A Delsarte–Yudin test of the axes through an eigenspace embedding of the block graph of a Steiner system S(2, 5, 41) as a ground state of 1/r² on ℝP⁴⁰

N = 82 undirected axes in ℝ⁴¹ act as classical particles. Two at an angle θ have the distance r = sin θ. The energy E sums 1/r² over all 3321 pairs, and E₀ is its minimum. The candidate is the axes through the vertices of the block graph of a Steiner system S(2, 5, 41), which is distance-regular with intersection array {45, 20; 1, 25}, projected on the eigenspace −5 of its adjacency matrix and normalized.

A vertex has 45, 36 others at graph distances 1, 2. The eigenvalue equation for the inner products t_i at distance i reads 45t₁ = −5, 1 + 24t₁ + 20t₂ = −5t₁, so they are −1/9, 1/9. Their squares sum to 2 over all vertices, which confirms the dimension 82/2 = 41. For axes these inner products are squared.

With t = cos²θ, a pair has f(t) = 1/(1 − t). The zonal polynomials of ℝP⁴⁰ are P₁ = (41t − 1)/40, P₂ = (645t² − 86t + 1)/560, P₃ = (6909t³ − 2115t² + 135t − 1)/4928, … Decimals are calculated from unrounded values, and then rounded.
t | partners n | f | P₁ | P₂ | P₃
1/81 | 81 | 81/80 | −1/81 | 1/15309 | 989/13640319
So E/N = ½ Σ n f = 6561/160. The candidate's structure factors S_k = 1 + Σ n P_k are S₁ = 0, S₂ = 190/189, S₃ = 169388/168399, so it's a 1-design. Any configuration's S_k are sums of squares, and for h = Σ c_k P_k,
2E/N = 82c₀ − h(1) + Σ n (f − h) + Σ_(k≥1) c_k S_k.
A bound needs h ≤ f and c₁, c₂, … ≥ 0.

Equality needs h to touch f at the candidate's value of t, tangentially. That takes degree 1, which the design's strength covers. At t = 1/81, f = 81/80 and f′ = 6561/6400, so the tangent is h = 6723/6560 + (6561/6560) P₁. The slack f − h = (6561/6400)(t − 1/81)²/(1 − t) is nonnegative on [0, 1).

Hence E₀/N ≥ (82c₀ − h(1))/2 = (82 × 6723/6560 − 81/40)/2. Both slack sums vanish exactly on the candidate, so it is a ground state, and E₀/N = 41.006250 exactly. Newton's products have no negative coefficient on P₁, P₂, …, so the proof works for every f with nonnegative derivatives: the candidate is universally optimal in Cohn and Kumar's sense.